Two-sided bounds on the lowest ³Pᵉ level of the two-electron ion with Z = 1.1

Two electrons move in continuous space around a fixed nucleus of charge 1.1. In atomic units,
H = p₁²/2 + p₂²/2 − 1.1/r₁ − 1.1/r₂ + 1/r₁₂.
The ³Pᵉ sector has L = 1, even parity and antisymmetry in the positions of 1 and 2. It has no s orbitals, so its continuum starts at E∞ = −0.15125, the 2p energy of the one-electron ion. Enclose its lowest level E₁, relative to the binding energy B₁ = E∞ − E₁.

Bounds and the final ranges are rounded outwards (lower ends down, upper ends up). Gaps, shortfalls and percentages in the text come from the printed numbers, unless stated otherwise.

Dropping the repulsion. Removing the positive term 1/r₁₂ lowers every level and leaves the hydrogenic energies −0.605/n₁² − 0.605/n₂², of which those with both particles above 2p lie in the continuum. So E₁ ≥ −0.302500 (2p²), E₂ ≥ −0.218473 (2p3p) and E₃ ≥ −0.189063 (2p4p). These products are antisymmetrized and coupled to L = 1. The radial functions begin 2p ∝ r exp(−0.55r), 3p ∝ r(1 − 0.183r) exp(−0.3667r) and 4p ∝ r(1 − 0.275r + 0.0151r²) exp(−0.275r).

Bazley's projection. Part of the repulsion can be put back: summed over the lowest j of these states, Cauchy–Schwarz gives 1/r₁₂ ≥ Σ |m⟩(D⁻¹)ₘₙ⟨n| with Dₘₙ = ⟨m|r₁₂|n⟩. For 2p², 2p3p and 2p4p,
D ≈ [6.56, −1.76, −0.684; −1.76, 12.2, −3.23; −0.684, −3.23, 21.5],
D⁻¹ ≈ [0.160, 0.0255, 0.00892; 0.0255, 0.0894, 0.0142; 0.00892, 0.0142, 0.0489],
whose diagonal keeps 89%, 84% and 80% of their mean repulsions 0.180, 0.106 and 0.0615. Adding such a matrix, unrounded, to the j energies and diagonalizing gives the bounds below, for some of the j tried. States left out keep their energies, and are named in brackets where they set a bound.
j | up to | E₁ ≥ | E₂ ≥
1 | 2p² | −0.218473 (2p3p) | −0.189063 (2p4p)
2 | 2p3p | −0.189063 (2p4p) | −0.175450 (2p5p)
3 | 2p4p | −0.175450 (2p5p) | −0.168056 (2p6p)
5 | 2p6p | −0.163597 (2p7p) | −0.162280
6 | 2p7p | −0.162280 | −0.160704 (2p8p)
10 | 2p11p | −0.162280 | −0.155452 (2p12p)
14 | 2p15p | −0.162280 | −0.153614 (2p16p)
15 | 2p16p | −0.162280 | −0.153344 (2p17p)

Temple and Lehmann. Take the bound on E₂, rounded down, as ρ = −0.15335. No level lies between E₁ and ρ, so (H − E₁)(H + 0.15335) ≥ 0. Any ψ with ⟨H⟩ < −0.15335 and variance σ² then gives E₁ ≥ ⟨H⟩ − σ²/(−0.15335 − ⟨H⟩). Temple's bound uses the lowest Rayleigh–Ritz function, and Lehmann's the function that maximizes the right-hand side, among
ψ = AP(Ω) exp(−0.55r₁ − 0.33r₂) + AP(Ω − 2) exp(−0.93r₁ − 0.93r₂) − (1 ↔ 2),
where wⱼ = xⱼ + iyⱼ, A = w₁z₂ − z₁w₂, and each P(n) is any polynomial of degree n in r₁, r₂, r₁₂ (absent for n < 0). For φ = A exp(−0.55r₁ − 0.33r₂), with θᵢ the angle at particle i,
Hφ/φ ≈ −0.2057 − 0.44/r₂ + 1/r₁₂,
[H, r₁₂]φ/φ ≈ −4/r₁₂ + 0.55 cos θ₁ + 0.33 cos θ₂,
so a factor 1 + 0.25r₁₂ cancels φ's pole at r₁₂ = 0. The table gives the Ritz upper bound, that function's variance, the two lower bounds, and the gap from Lehmann to Ritz.
Ω | terms | Ritz | σ² | Temple | Lehmann | gap/B₁ | seconds
0 | 1 | −0.1507 | 0.00247 | – | – | – | 0.01
1 | 4 | −0.1603 | 5.40e-5 | −0.1681 | −0.1661 | 0.61 | 0.02
2 | 11 | −0.16073 | 1.80e-5 | −0.1632 | −0.16145 | 0.075 | 0.06
3 | 23 | −0.1608064 | 1.743e-6 | −0.16105 | −0.160864 | 0.0060 | 0.1
5 | 69 | −0.1608154 | 7.58e-8 | −0.160826 | −0.1608170 | 1.7e-4 | 0.6
7 | 154 | −0.160815680 | 1.47e-9 | −0.16081588 | −0.160815702 | 2.3e-6 | 2
9 | 290 | −0.160815682684 | 3.15e-11 | −0.1608156870 | −0.16081568352 | 8.7e-8 | 9
Up to Ω = 0 the Ritz value exceeds −0.15335, so no lower bound is given. At Ω = 2, by the unrounded values, Lehmann gives up about 1.0e-4 in ⟨H⟩ to cut σ² from 1.80e-5 to 5.90e-6. Interval arithmetic certifies −0.16081568352 ≤ E₁ ≤ −0.160815682684, and the upper bound gives the scale B₁ ≈ 0.009566.

A certificate of 8 terms:
ψ = (1 + 0.028r₂ − 0.11r₁ + 0.21r₁₂ − 0.0072r₂r₁₂ + 0.00074r₂³ − 0.0003r₁r₂² + 0.0006r₁r₁₂²) A exp(−0.55r₁ − 0.33r₂) − (1 ↔ 2)
has ⟨H⟩ ≈ −0.160773 and σ² ≈ 4.71e-6. Subtracting 4.71e-6/0.007423 gives E₁ ≥ −0.16141, which is 0.062 B₁ short of the upper bound. Refitting without each term in turn, with unrounded coefficients, multiplies the shortfall by 31, 1.3, 9.3, 35, 2.2, 3.7, 1.4, 5.1.

Where the slack in E₁ is. By quadrature, each range of the larger distance holds these shares of the Ritz function's probability and variance:
max(r₁, r₂) | probability at Ω = 5 | σ² at Ω = 2 | σ² at Ω = 5
below 2 | < 0.1% | 12.7% | 32.1%
2 to 5 | 6.5% | 52.3% | 19.6%
5 to 10 | 48.6% | 17.8% | 19.7%
10 to 30 | 44.5% | 16.6% | 23.2%
above 30 | 0.4% | 0.6% | 5.4%

Lehmann's bound on E₁ at Ω = 5, with other proved values of ρ, each rounded down, and its shortfall from the upper bound −0.160815682684:
level that ρ bounds, and how | ρ | E₁ ≥ | shortfall/B₁
E₂, Bazley, j = 6 | −0.160704 | −0.16095 | 0.014
E₂, as above | −0.15335 | −0.1608170 | 1.4e-4

What mattered for E₁. With the space at Ω = 5 restricted in one way at a time, the unrounded bounds lie this far from the unrounded Ritz value at Ω = 9, in units of B₁:
restriction | terms | Ritz above | Lehmann below
full space | 69 | 1.9e-5 | 1.4e-4
without exp(−0.93r₁ − 0.93r₂) | 56 | 3.3e-5 | 7.2e-4
no r₁₂ in P | 27 | 0.36 | 15
even powers of r₁₂ in P | 42 | 0.0052 | 0.65
P linear in r₁₂ | 46 | 9.7e-4 | 0.047
P quadratic in r₁₂ | 58 | 2.1e-5 | 3.2e-4
exact cusps for each exponential | 44 | 8.3e-5 | 0.0023

Bazley's slack. At j = 15, with an eigenvector of about 0.766 2p² − 0.634 2p3p + 0.10 2p4p − 0.021 2p5p + …, the bound E₁ ≥ −0.162280 falls short of the best upper bound by 0.15 B₁. By the unrounded bounds, adding the single state 3p² recovers 0.60% of the shortfall, 3d² 34%, 3p4p 0.013%, 3d4d 3.9%, 4p² 0.0023% and 4d² 0.017%. These gains needn't add, and these states together recover 40%.

What follows. Far out, the outer electron feels −0.1/r, so B = 0.005/ν² defines an effective quantum number ν. One unit of energy is about 27.211 eV, and the approximate values come from the lower ends. The last 3 columns show how far each lower bound falls short of the best upper one, divided by that level's scale.
k | Bₖ | ≈ Bₖ in eV | ν | no repulsion | Bazley | Lehmann
1 | 0.009565682684 to 0.009565683520 | 0.260 | 0.722 to 0.723 | 15 | 0.15 | 8.7e-8